Stacking of close-packed layers, with J₁, J₂, J₃, J₅ and K

An infinite stack of close-packed layers has each layer in position A, B or C, unlike the one below. Let σᵢ = +1 if the step to layer i is A→B, B→C or C→A, and −1 otherwise. The energy is the sum over i of w = −J₁σᵢ₋₁σᵢ − J₂σᵢ₋₂σᵢ − J₃σᵢ₋₃σᵢ − J₅σᵢ₋₅σᵢ − Kσᵢ₋₄σᵢ₋₃σᵢ₋₁σᵢ. Bound the least energy per layer, E₀, over all sequences, for (J₁, J₂, J₃, J₅, K) = (2, −1, 1, −2, −1), (2, −1, −1, −2, −1) and (−2, −5, −4, −8, −1).

Call a layer h if its two neighbours have the same position, and c otherwise. Then σ changes sign exactly at the h layers, so the letters fix every term. A sequence is a walk v → v′ on 16 states, the last four symbols, and w(x) is the cost of appending x. For any function u, u(v′) − u(v) telescopes, so E₀ ≥ min [w + u(v′) − u(v)] over all steps. Any cycle's mean cost is an upper bound, and the best u reaches the minimum mean cycle.

For (2, −1, 1, −2, −1), no step is cheaper than appending c to chhh, so E₀ ≥ −2 − 1 − 1 − 2 − 1 = −7. Howard's policy iteration chooses one step p from each state, at first the cheapest. It keeps the best cycle, reroutes the states that miss it, and solves u(v) = w − (cycle mean) + u(v′) along p. The next round takes the steps of least w + u(v′). The table gives each round's p, after rerouting, and its u.

v | w(c) | w(h) | p₁ | u₁ | p₂ | u₂
cccc | 1 | −1 | h | 0 | h | 0
ccch | −3 | 3 | c | −8/5 | c | −8/5
cchc | −1 | 1 | c | −6/5 | c | −6/5
cchh | −1 | 1 | h | 0 | h | 0
chcc | −5 | 5 | c | −14/5 | c | −14/5
chch | −1 | 1 | c | 22/5 | h | 16/5
chhc | 1 | −1 | h | 2 | h | 2
chhh | −7 | 7 | c | −18/5 | c | −18/5
hccc | −3 | 3 | c | −2/5 | c | −2/5
hcch | 1 | −1 | h | 8/5 | h | 8/5
hchc | 3 | −3 | c | 14/5 | c | 14/5
hchh | −5 | 5 | c | −2/5 | c | −2/5
hhcc | −1 | 1 | c | 6/5 | c | 6/5
hhch | −5 | 5 | c | 2/5 | c | 2/5
hhhc | −3 | 3 | c | 4/5 | c | 4/5
hhhh | −3 | 3 | c | 2/5 | c | 2/5

Gaps are relative to the full range of the energy per layer, from the minimum to the maximum mean cycle, 6.
Round 1: repeating (hcccc) = 10H gives E₀ ≤ −13/5. The worst step, chch → hchh, gives E₀ ≥ 1 − 2/5 − 22/5 = −19/5, a gap of 20%.
Round 2: repeating (hcccc) = 10H gives E₀ ≤ −13/5. Take u = u₂. Then no excess Δ = w + u(v′) − u(v) + 13/5 is negative:

v | u | Δ(c) | Δ(h)
cccc | 0 | 18/5 | 0
ccch | −8/5 | 0 | 36/5
cchc | −6/5 | 0 | 8
cchh | 0 | 18/5 | 0
chcc | −14/5 | 0 | 12
chch | 16/5 | 6/5 | 0
chhc | 2 | 14/5 | 0
chhh | −18/5 | 0 | 68/5
hccc | −2/5 | 0 | 22/5
hcch | 8/5 | 4/5 | 0
hchc | 14/5 | 0 | 0
hchh | −2/5 | 0 | 22/5
hhcc | 6/5 | 0 | 4
hhch | 2/5 | 0 | 34/5
hhhc | 4/5 | 0 | 26/5
hhhh | 2/5 | 0 | 28/5

Δ vanishes along ccch → cchc → chcc → hccc → cccc → ccch, which repeats (cccch), the polytype 10H with layers ABCABCBACB, so E₀ = (J₃ + 5J₅ − 3J₁ − J₂ − K)/5 = −13/5. The only other such cycle, (chchh) = 10H, shares no state with it, so there is no residual entropy. Now vary J₃ alone. As E₀ is concave, certificates at the crossings and limits (not shown) prove the whole table.

a ground state | E₀ | range
(cch) = 6H | (2 + 3J₃)/3 | J₃ ≤ −16/3
(ccch) = 8H | (J₃ − 4)/2 | −16/3 ≤ J₃ ≤ −8/3
(cccch) = 10H | (J₃ − 14)/5 | −8/3 ≤ J₃ ≤ 1
(chchh) = 10H | (−10 − 3J₃)/5 | 1 ≤ J₃ ≤ 20/3
(chh) = 9R | (2 − 3J₃)/3 | J₃ ≥ 20/3

For (2, −1, −1, −2, −1), no step is cheaper than appending c to hhch, so E₀ ≥ −2 − 1 − 1 − 2 − 1 = −7.

v | w(c) | w(h) | p₁ | u₁ | p₂ | u₂
cccc | 3 | −3 | h | 0 | h | 0
ccch | −5 | 5 | c | 0 | c | 0
cchc | −3 | 3 | c | 2 | c | 2
cchh | 1 | −1 | h | 4 | h | 4
chcc | −3 | 3 | c | 2 | c | 2
chch | −3 | 3 | c | 6 | c | 6
chhc | −1 | 1 | c | 8 | h | 6
chhh | −5 | 5 | c | 2 | c | 2
hccc | −1 | 1 | c | 2 | c | 2
hcch | −1 | 1 | c | 4 | c | 4
hchc | 1 | −1 | c | 6 | c | 6
hchh | −3 | 3 | c | 8 | c | 6
hhcc | 1 | −1 | h | 6 | h | 6
hhch | −7 | 7 | c | 2 | c | 2
hhhc | −5 | 5 | c | 4 | c | 4
hhhh | −1 | 1 | c | 6 | c | 6

Gaps are relative to the full range, 34/5.
Round 1: repeating (hcccc) = 10H gives E₀ ≤ −3. The worst step, chhc → hhch, gives E₀ ≥ 1 + 2 − 8 = −5, a gap of 29%.
Round 2: repeating (hcccc) = 10H gives E₀ ≤ −3. Take u = u₂. Then no excess Δ = w + u(v′) − u(v) + 3 is negative:

v | u | Δ(c) | Δ(h)
cccc | 0 | 6 | 0
ccch | 0 | 0 | 12
cchc | 2 | 0 | 10
cchh | 4 | 6 | 0
chcc | 2 | 0 | 8
chch | 6 | 0 | 6
chhc | 6 | 2 | 0
chhh | 2 | 0 | 12
hccc | 2 | 0 | 2
hcch | 4 | 0 | 4
hchc | 6 | 0 | 2
hchh | 6 | 0 | 2
hhcc | 6 | 0 | 0
hhch | 2 | 0 | 14
hhhc | 4 | 0 | 6
hhhh | 6 | 0 | 4

Δ vanishes along ccch → cchc → chcc → hccc → cccc → ccch, which repeats (cccch), the polytype 10H with layers ABCABCBACB, so E₀ = (J₃ + 5J₅ − 3J₁ − J₂ − K)/5 = −3. No other cycle ties. A cheapest fault, …(cccch) ccch (cccch)…, pays 2 on hccc → ccch. Now vary J₃ alone.

a ground state | E₀ | range
(cch) = 6H | (2 + 3J₃)/3 | J₃ ≤ −16/3
(ccch) = 8H | (J₃ − 4)/2 | −16/3 ≤ J₃ ≤ −8/3
(cccch) = 10H | (J₃ − 14)/5 | −8/3 ≤ J₃ ≤ 1
(chchh) = 10H | (−10 − 3J₃)/5 | 1 ≤ J₃ ≤ 20/3
(chh) = 9R | (2 − 3J₃)/3 | J₃ ≥ 20/3

For (−2, −5, −4, −8, −1), no step is cheaper than appending h to cccc, so E₀ ≥ −2 − 5 − 4 − 8 − 1 = −20.

v | w(c) | w(h) | p₁ | u₁ | p₂ | u₂
cccc | 20 | −20 | h | 2 | h | 2
ccch | −14 | 14 | c | 66/5 | c | 66/5
cchc | −4 | 4 | c | 92/5 | c | 92/5
cchh | 10 | −10 | h | 0 | h | 0
chcc | 2 | −2 | h | 68/5 | h | 68/5
chch | 0 | 0 | h | 124/5 | h | 124/5
chhc | 10 | −10 | c | 82/5 | h | 66/5
chhh | −8 | 8 | c | 6/5 | c | 6/5
hccc | 4 | −4 | h | 18 | c | 74/5
hcch | 2 | −2 | h | 34/5 | h | 34/5
hchc | 12 | −12 | h | 108/5 | h | 108/5
hchh | −6 | 6 | h | 16 | h | 16
hhcc | 18 | −18 | h | −12/5 | h | −12/5
hhch | −16 | 16 | c | 72/5 | c | 72/5
hhhc | −6 | 6 | c | 2/5 | c | 2/5
hhhh | 8 | −8 | c | 86/5 | c | 86/5

Gaps are relative to the full range, 144/5.
Round 1: repeating (hcchh) = 10H gives E₀ ≤ −44/5. A worst step, chhc → hhch, gives E₀ ≥ −10 + 72/5 − 82/5 = −12, a gap of 11%.
Round 2: repeating (hcchh) = 10H gives E₀ ≤ −44/5. Take u = u₂. Then no excess Δ = w + u(v′) − u(v) + 44/5 is negative:

v | u | Δ(c) | Δ(h)
cccc | 2 | 144/5 | 0
ccch | 66/5 | 0 | 48/5
cchc | 92/5 | 0 | 96/5
cchh | 0 | 32 | 0
chcc | 68/5 | 12 | 0
chch | 124/5 | 28/5 | 0
chhc | 66/5 | 16/5 | 0
chhh | 6/5 | 0 | 164/5
hccc | 74/5 | 0 | 16/5
hcch | 34/5 | 112/5 | 0
hchc | 108/5 | 64/5 | 0
hchh | 16 | 0 | 0
hhcc | −12/5 | 44 | 0
hhch | 72/5 | 0 | 132/5
hhhc | 2/5 | 0 | 144/5
hhhh | 86/5 | 0 | 4/5

Δ vanishes along chhh → hhhc → hhcc → hcch → cchh → chhh, which repeats (cchhh), the polytype 10H with layers ABCACACBAB, so E₀ = (J₁ − J₂ + J₃ + 5J₅ + 3K)/5 = −44/5. The only other such cycle, (chchh) = 10H, shares no state with it, so there is no residual entropy. Now vary J₂ alone.

a ground state | E₀ | range
(ch) = 4H | J₂ − 1 | J₂ ≤ −12
(chchh) = 10H | (3J₂ − 29)/5 | −12 ≤ J₂ ≤ −5
(cchhh) = 10H | (−49 − J₂)/5 | −5 ≤ J₂ ≤ −4
(h) = 2H | −13 − J₂ | J₂ ≥ −4